Building the Kantorovich potential of four electrons on 10 sites of a honeycomb lattice

A finite lattice model has four electrons, at most one per site. Along two unit vectors at 60°, the sites are A (3,0), B (3,1), C (1,2), D (2,2), E (0,3), F (2,3), G (3,3), H (0,4), J (1,4), K (3,4):

     A
      B
   C D
  E   F G
   H J   K

The Coulomb pair energy 60/r is rounded to w = 60, 35, 30, 23, 20, 17, 17, 15 at squared distances r² = 1, 3, 4, 7, 9, 12, 13, 16. The mean occupations are ρ = A 0.4, B 0.6, C 0.6, D 0.8, E 0.2, F 0.6, G 0.2, H 0.2, J 0.2, K 0.2. A plan is a mixture of configurations (lists of occupied sites) with these means, and V is the least mean repulsion of any plan. No quantum state with these occupations has less.

The pair energies are
   B  C  D  E  F  G  H  J  K
A 60 30 35 20 23 20 17 17 15
B    35 60 23 35 30 20 23 20
C       60 60 35 23 35 30 17
D          35 60 35 30 35 23
E             30 20 60 35 17
F                60 35 60 35
G                   23 35 60
H                      60 20
J                         30

Given any potential u on the sites, call a configuration's repulsion minus its sum of u its net energy. If c is the lowest of the 210 net energies, averaging gives V ≥ c + Σ u_i ρ_i. Start from the Hartree potential Σ_{j≠i} w_ij ρ_j, rounded: u = A 114, B 137, C 135, D 154, E 130, F 143, G 131, H 117, J 135, K 93. The lowest is BEGJ, with c = 166 − 137 − 130 − 131 − 135 = −367, so V ≥ −367 + 539 = 172.

If every lowest configuration has at most k electrons in a set S, but ρ(S) > k, raising u on S by δ gains δ(ρ(S) − k), until a fuller configuration ties. Each step scans many sets for an S with a large gain. It lists the configurations that are lowest, then one that ties with them soonest and its present net energy. A site written twice counts double, and is raised by 2δ.
1. S = BDF has ρ = 2 but gets 1 from BEGJ. BDEG has 2 there, at 203 − 137 − 154 − 130 − 131 = −349, so δ = 18. Now u = (114, 155, 135, 172, 130, 161, 131, 117, 135, 93), c = −385, V ≥ 190.
2. S = ABCD has ρ = 2.4 but gets at most 2 from BDEG, BEGJ. BCDJ has 3 there, at 243 − 155 − 135 − 172 − 135 = −354, so δ = 31. Now u = (145, 186, 166, 203, 130, 161, 131, 117, 135, 93), c = −447, V ≥ 202.4.
3. S = DFHK has ρ = 1.8 but gets 1 from BCDJ, BDEG. BDGH has 2 there, at 198 − 186 − 203 − 131 − 117 = −439, so δ = 8. Now u = (145, 186, 166, 211, 130, 169, 131, 125, 135, 101), c = −455, V ≥ 208.8.
4. S = ACFK has ρ = 1.8 but gets at most 1 from BCDJ, BDEG, BDGH. ADEF has 2 there, at 203 − 145 − 211 − 130 − 169 = −452, so δ = 3. Now u = (148, 186, 169, 211, 130, 172, 131, 125, 135, 104), c = −458, V ≥ 211.2.
5. S = GK has ρ = 0.4 but gets none from ADEF, BCDJ. ACDG has 1 there, at 203 − 148 − 169 − 211 − 131 = −456, so δ = 2. Now u = (148, 186, 169, 211, 130, 172, 133, 125, 135, 106), c = −458, V ≥ 212.
6. S = BFGK has ρ = 1.6 but gets 1 from ACDG, ADEF, BCDJ. ABCF has 2 there, at 218 − 148 − 186 − 169 − 172 = −457, so δ = 1. Now u = (148, 187, 169, 211, 130, 173, 134, 125, 135, 107), c = −459, V ≥ 212.6.
7. S = BCDDFFG has ρ = 4.2 but gets 4 from ABCF, ACDG, ADEF, BCDJ, BCDK, BCFH, BCFK, BDEG, BDGH. ACDF has 5 there, at 243 − 148 − 169 − 211 − 173 = −458, so δ = 1. Now u = (148, 188, 170, 213, 130, 175, 135, 125, 135, 107), c = −463, V ≥ 212.8.

The lowest configurations can now be mixed into ρ, and such a plan attains the bound:
probability | configuration | repulsion | sum of u
0.2 | ACDF | 30 + 35 + 23 + 60 + 35 + 60 = 243 | 706
0.2 | ADEF | 35 + 20 + 23 + 35 + 60 + 30 = 203 | 666
0.2 | BCDJ | 35 + 60 + 23 + 60 + 30 + 35 = 243 | 706
0.2 | BCFK | 35 + 35 + 20 + 35 + 17 + 35 = 177 | 640
0.2 | BDGH | 60 + 30 + 20 + 35 + 30 + 23 = 198 | 661
Hence V = 0.2·243 + 0.2·203 + 0.2·243 + 0.2·177 + 0.2·198 = 212.8, which is 56.64 below the mean field, Σ_{i<j} w_ij ρ_i ρ_j = 269.44. Relative to that 56.64, the gap was 72% initially, 18% after step 2, 2.8% after step 4 and 0.35% after step 6.

A state with this density exceeds V by its mean net energy above c. The next configurations are ADEG (2 above), ADFH (2 above), ADGH (2 above), BCDF (2 above), BDFH (2 above) and BDEK (3 above), which ties with one other. So any state with this density, quantum or classical, whose repulsion is at most 213 has at least 90% of its probability on the twelve lowest ones.